Extinction rate of a population with infection, one-way infection and coalescence

Each site of an infinite chain is empty (0) or holds a particle (1). Strings of adjacent sites change as follows:
1 → 0 at rate 1
10 → 11 and 01 → 11 at rate 0.75 each
10 → 11 at rate 0.25
11 → 10 and 11 → 01 at rate 0.5 each
Bound the gap α above the empty state: the supremum of the rates at which the mean particle number decays exponentially from every finite start.

Bounds are rounded outwards (lower ones down, upper ones up). The percentage width comes from the printed bounds.

Let [w] count the occurrences of a pattern w, with * for any site, and let a prime denote the expected rate of change. Empty sites can be eliminated, as in [10] = [1] − [11]. Then
[1]′ = 0.75[1] − 2.75[11]
[11]′ = 1.75[1] − 4.75[11] + 1.75[1*1] − 2.75[111]
[1*1]′ = 1.75[11] − 2[1*1] − 2.75[111] + 1.75[1**1] − 1.25[1*11] − 1.5[11*1]
[111]′ = 1.75[11] + 1.75[1*1] − 8.5[111] + [1*11] + 0.75[11*1] − 2.75[1111]

Lower bounds. These equations need not close. It is enough to find a combination F, at least a multiple of the particle number, with F′ ≤ −γF in every finite configuration; then α ≥ γ.
- F = [1] has F′ = 0.75[1] − 2.75[11]. On the configurations 1, 11, 101, 111, 1001, 1011, 1101, 1111, −F′/F is −0.75, 0.63, −0.75, 1.08, −0.75, 0.17, 0.17, 1.31. In general −F′ + 0.75F = 2.75[11] ≥ 0, which does not show decay.
- F = 50[1] − 24[11] = 26[1] + 24[01] has F′ = −4.5[1] − 23.5[11] − 42[1*1] + 66[111]. On the configurations 1, 11, 101, 111, 1001, 1011, 1101, 1111, −F′/F is 0.09, 0.43, 0.51, 0.36, 0.09, 0.63, 0.63, 0.32. In general −F′ − 0.09F = 1.66[11] + 24[011] + 42[101] ≥ 0, so α ≥ 0.09.
- F = 50[1] − 30[11] − 11[1*1] + 12[111] = 21[1] + 17[01] + 11[001] + [010] has F′ = −15[1] + 6.75[11] − 9.5[1*1] + 10.75[111] − 19.25[1**1] + 25.75[1*11] + 25.5[11*1] − 33[1111]. On the configurations 1, 11, 101, 111, 1001, 1011, 1101, 1111, −F′/F is 0.30, 0.33, 0.44, 0.33, 0.49, 0.38, 0.38, 0.34. In general −F′ − 0.3F = 1.475[11] + 0.05[101] + 6.25[0101] + 0.775[0110] + 19.25[1001] + 6.5[1010] + 0.225[1111] ≥ 0, so α ≥ 0.3.

Upper bounds. Ending the process once its particles span more than 3 sites only speeds the decay. The shapes 1, 11, 101, 111 then have the generator G = [[−2.75,1.75,0,0], [3,−4.75,0,1.75], [2,0,−5.5,1.75], [0,3,2,−6.75]]. The vector f = (45, 50, 32, 36) has −Gf = (36.25, 39.5, 23, 29) ≤ 0.806f, so α ≤ 0.806. Widths 2, 4, 6, 9, 12 with f optimized give 1.26, 0.603, 0.446, 0.379, 0.3615 (the last in 4 s).

An F with F′ ≥ −γF likewise gives α ≤ γ. Linear programs over the patterns up to each length, verified in integers, give:
length | α ≥ | α ≤ | seconds
1 | fails (≈ −0.75) | 2.00 | 0.2
2 | 0.102 | 0.873 | 0.2
3 | 0.317 | 0.572 | 0.2
4 | 0.346 | 0.459 | 0.2
5 | 0.3524 | 0.413 | 0.2
6 | 0.3541 | 0.390 | 0.4
8 | 0.3549 | 0.369 | 5

So 0.3549 ≤ α ≤ 0.3615, a width of 1.8% of the upper bound. Of the lengths tried, 2 is the first to prove exponential extinction.